The order of the levels of a sum of two powers

In the continuum in three dimensions, H = −∇² + V(r) (ħ = 1, mass ½), with V(r) = r − 4/r. A level's label starts with its number of radial nodes plus one. In what order do the lowest levels come, and how short a proof does each step have?

Bounds are rounded outwards (lower ones down, upper ones up), and each staircase's heights away from the curve that it bounds, sometimes with an extra margin. Gaps between levels come from the printed numbers.

At a fixed energy ε, w = √r times the radial function obeys w″ = Qw in the variable ln r, with Q = (ℓ + ½)² + r²(V − ε). By Sturm's theorem its zeros count the sector's levels below ε, and raising Q can only remove zeros. So a staircase above Q can prove that one level is below ε, and a staircase below Q that the next is above. The table lists consecutive levels from a validated integration, with the running number of states, not counting spin. It then gives the uncertified kinetic energy, the gap to the next level, between the middles of their intervals and relative to the lower one's kinetic energy, a separating ε, and the fewest steps found for the two staircases, with at most 60 each and round radii.

level | E between | states | ⟨T⟩ | gap | ε | steps
1s | −3.288 and −3.287 | 1 | 4.65 | 90% | −1 | 6 + 2
1p | 0.874 and 0.875 | 4 | 2.30 | 18% | 1 | 31 + 26
2s | 1.286 and 1.287 | 5 | 2.61 | 47% | 2.2 | 10 + 5
1d | 2.522 and 2.523 | 10 | 2.12 | 25% | 2.7 | 16 + 13
2p | 3.043 and 3.044 | 13 | 2.38 | 16% | 3.2 | 39 + 52
3s | 3.424 and 3.425 | 14 | 2.65 | 9.7% | 3.64 | 54 + 45
1f | 3.682 and 3.683 | 21 | 2.21 | 24% | 3.9 | 12 + 12
2d | 4.204 and 4.205 | 26 | 2.42 | 18% | 4.5 | 17 + 10
1g | 4.640 and 4.641 | 35 | 2.36 | – | – | –

Two of these pairs of staircases are written out below. On a step of height ±k², let a be k times its length in ln r. Then y = w′/w becomes k(y + k tanh a)/(k + y tanh a) for +k², and k(y − k tan a)/(k + y tan a) for −k². A finite first step starts w at y = k, and the last step adds a zero if it's entered with y < −k. A wall is an infinitely high step, which starts w at zero or ends the count. Each row gives the radius where a step ends, its height (proved in interval arithmetic), a, the new y and the zeros so far. The proof itself uses unrounded a and y.

For 1f < 3.9, Q = 12.25 − 4r − 3.9r² + r³, and a staircase above Q must give at least one zero:
r | height | a | y | zeros
1.15 | 12.26 | – | 3.501 | 0
1.55 | 4.02 | 0.5985 | 2.364 | 0
1.85 | 0.41 | 0.1133 | 1.720 | 0
2.1 | −2.16 | 0.1863 | 1.182 | 0
2.35 | −4.08 | 0.2272 | 0.6299 | 0
2.65 | −5.7 | 0.2868 | −0.06900 | 0
3.4 | −7.12 | 0.6650 | −2.206 | 0
3.8 | −4.39 | 0.2330 | −3.604 | 0
4.2 | 0.75 | 0.08667 | −5.513 | 0
4.8 | 13.79 | 0.4959 | −11.95 | 0
6.3 | 82.31 | 2.467 | 10.08 | 1
∞ | wall | – | – | 1

For 2d > 3.9, Q = 6.25 − 4r − 3.9r² + r³, and a staircase below Q must give at most one zero:
r | height | a | y | zeros
0.72 | 1.7 | – | 1.304 | 0
0.97 | −0.4 | 0.1885 | 0.8492 | 0
1.15 | −2 | 0.2407 | 0.4375 | 0
1.35 | −3.8 | 0.3126 | −0.1794 | 0
1.55 | −5.6 | 0.3269 | −1.008 | 0
1.75 | −7.4 | 0.3301 | −2.222 | 0
2 | −9.4 | 0.4094 | −5.182 | 0
3.8 | −13.9 | 2.393 | −0.7501 | 1
4.2 | −10.4 | 0.3228 | −1.983 | 1
4.7 | −5.3 | 0.2589 | −3.359 | 1
5.4 | 5.1 | 0.3135 | −4.875 | 1
∞ | 28.3 | – | k ≈ 5.320 | 1

For 2d < 4.5, Q = 6.25 − 4r − 4.5r² + r³, and a staircase above Q must give at least two zeros:
r | height | a | y | zeros
0.63 | 6.3 | – | 2.510 | 0
0.9 | 2.2 | 0.5290 | 1.774 | 0
1.1 | −0.2 | 0.08974 | 1.278 | 0
1.25 | −2.2 | 0.1896 | 0.8521 | 0
1.4 | −3.8 | 0.2209 | 0.3773 | 0
1.55 | −5.4 | 0.2365 | −0.1759 | 0
1.7 | −7 | 0.2444 | −0.8498 | 0
1.9 | −8.6 | 0.3262 | −2.042 | 0
2.85 | −10.7 | 1.326 | 10.09 | 1
3.9 | −18.4 | 1.345 | −0.7660 | 1
4.2 | −15.8 | 0.2946 | −2.094 | 1
4.5 | −11.7 | 0.2360 | −3.421 | 1
4.8 | −6 | 0.1581 | −4.902 | 1
5.2 | 4.4 | 0.1679 | −7.450 | 1
5.7 | 22.5 | 0.4355 | −15.45 | 1
7.1 | 109 | 2.293 | 11.60 | 2
∞ | wall | – | – | 2

For 1g > 4.5, Q = 20.25 − 4r − 4.5r² + r³, and a staircase below Q must give no zeros:
r | height | a | y | zeros
1.65 | 5.89 | – | 2.427 | 0
2 | 2.24 | 0.2879 | 1.957 | 0
2.3 | −0.59 | 0.1074 | 1.471 | 0
2.55 | −2.64 | 0.1677 | 1.037 | 0
2.85 | −4.56 | 0.2375 | 0.4651 | 0
4.1 | −6.07 | 0.8960 | −2.115 | 0
4.6 | −2.88 | 0.1953 | −3.253 | 0
5.1 | 3.96 | 0.2053 | −4.259 | 0
6 | 15.45 | 0.6388 | −5.253 | 0
∞ | 50.24 | – | k ≈ 7.088 | 0